Frustrating spins 1/2 on a triangle of triangles

All 9 sites have spin s = 1/2. H = Σ J Sᵢ·Sⱼ over 12 bonds:
J = 4 on 1–9, 3–4, 6–7
J = 1 on 1–3, 2–3, 4–6, 5–6, 7–9, 8–9
J = x on 1–2, 4–5, 7–8
As x rises from 0, bound the first point x* at which the ground state's total spin changes.

Bounds are rounded outwards (lower ones down, upper ones up), and the intercepts and slopes of the states' lines are rounded up. Percentages come from the printed bounds.

Write H = A + xB. For x ≤ 0, Lieb–Mattis applies to the sublattices {1,2,4,5,7,8} and {3,6,9}, of spins 6×1/2 = 3 and 3×1/2 = 3/2, so S = 3/2. Let E be the lowest energy with S = 3/2, and F that of the other 4 sectors. Certified diagonalization (<0.1 s) gives, at x = 0:
S | multiplets | energy ≥ | slope ⟨B⟩ ≤
1/2 | 42 | −9.224 | −0.079
3/2 | 48 | −9.259 | 0.167
5/2 | 27 | −5.484 | 0.390
7/2 | 8 | −0.792 | 0.578
9/2 | 1 | 4.499 | 0.751

Split B into solvable pieces:
  S₁·S₂ ≥ −(1/2)×(1/2 + 1) = −0.75; likewise S₄·S₅ and S₇·S₈
So B ≥ −3×0.75 = −2.25. By Weyl, F ≥ −9.224 − 2.25x while E's state at x = 0 gives E ≤ −9.258 + 0.167x, so x* ≥ 0.034/2.417 ≥ 0.0140.

E and F are concave, so they lie above their chords and below their states' lines ⟨A⟩ + x⟨B⟩. The spin holds while one of E's lines is under F's chords, and has changed once one of F's lines is under E's chords. A coarse scan first finds the spin changed at x = 0.5, so start there.
x = 0.5: E ≥ −9.21 with line −9.22 + 0.023x, and F ≥ −9.3 (S = 1/2) with line −9.185 − 0.227x.
  −9.258 + 0.167x minus F's chord is −0.034 at 0 and 0.1255 at 0.5, so x* ≥ 0.5×0.034/0.1595 ≥ 0.106.
  S = 1/2's line from x = 0, −9.223 − 0.079x, minus E's chord is 0.036 at 0 and −0.0525 at 0.5, so x* ≤ 0.5×0.036/0.0885 ≤ 0.204.
x = 0.15: E ≥ −9.237 with line −9.255 + 0.128x, and F ≥ −9.239 (S = 1/2) with line −9.22 − 0.121x.
  −9.255 + 0.128x minus F's chord is −0.031 at 0 and 0.0032 at 0.15, so x* ≥ 0.15×0.031/0.0342 ≥ 0.1359.
  −9.22 − 0.121x minus E's chord is 0.039 at 0 and −0.00115 at 0.15, so x* ≤ 0.15×0.039/0.04015 ≤ 0.1458.
x = 0.14: E ≥ −9.2374 with line −9.2555 + 0.1303x, and F ≥ −9.2378 (S = 1/2) with line −9.221 − 0.119x.
  −9.2555 + 0.1303x minus F's chord is −0.0315 at 0 and 0.000542 at 0.14, so x* ≥ 0.14×0.0315/0.032042 ≥ 0.1376.
  −9.221 − 0.119x minus E's chord is 0.038 at 0 and −0.00026 at 0.14, so x* ≤ 0.14×0.038/0.03826 ≤ 0.1391.
x = 0.138: E ≥ −9.2376 with line −9.2556 + 0.1309x, and F ≥ −9.2376 (S = 1/2) with line −9.2211 − 0.1184x.
  −9.2556 + 0.1309x minus F's chord is −0.0316 at 0 and 0.0000642 at 0.138, so x* ≥ 0.138×0.0316/0.0316642 ≥ 0.1377.
  −9.2211 − 0.1184x minus E's chord is 0.0001608 at 0.138 and −0.000276 at 0.14, so x* ≤ 0.138 + 0.002×0.0001608/0.0004368 ≤ 0.1388.
x = 0.1379: E ≥ −9.2376 with line −9.2556 + 0.1309x, and F ≥ −9.2375 (S = 1/2) with line −9.2211 − 0.1184x.
  [0, 0.1379] is safe: at worst, at 0.1379, −9.23754 < −9.23750.
  −9.2556 + 0.1309x minus F's chord is −0.00004889 at 0.1379 and 0.0000642 at 0.138, so x* ≥ 0.1379 + 0.0001×0.00004889/0.00011309 ≥ 0.1379.

So 0.1379 ≤ x* ≤ 0.1388. The width is 0.65% of the lower end, and Weyl's bound reached 10% of that end. To first order in x, S = 1/2 would cross at (−9.224 + 9.259)/(0.167 + 0.079) ≈ 0.142. Classical spins start to cant near 0.500. Further diagonalization finds a ground state with S = 1/2 at x = 0.14, 0.5, 1, 1.5, 2, 3, 5 and 10.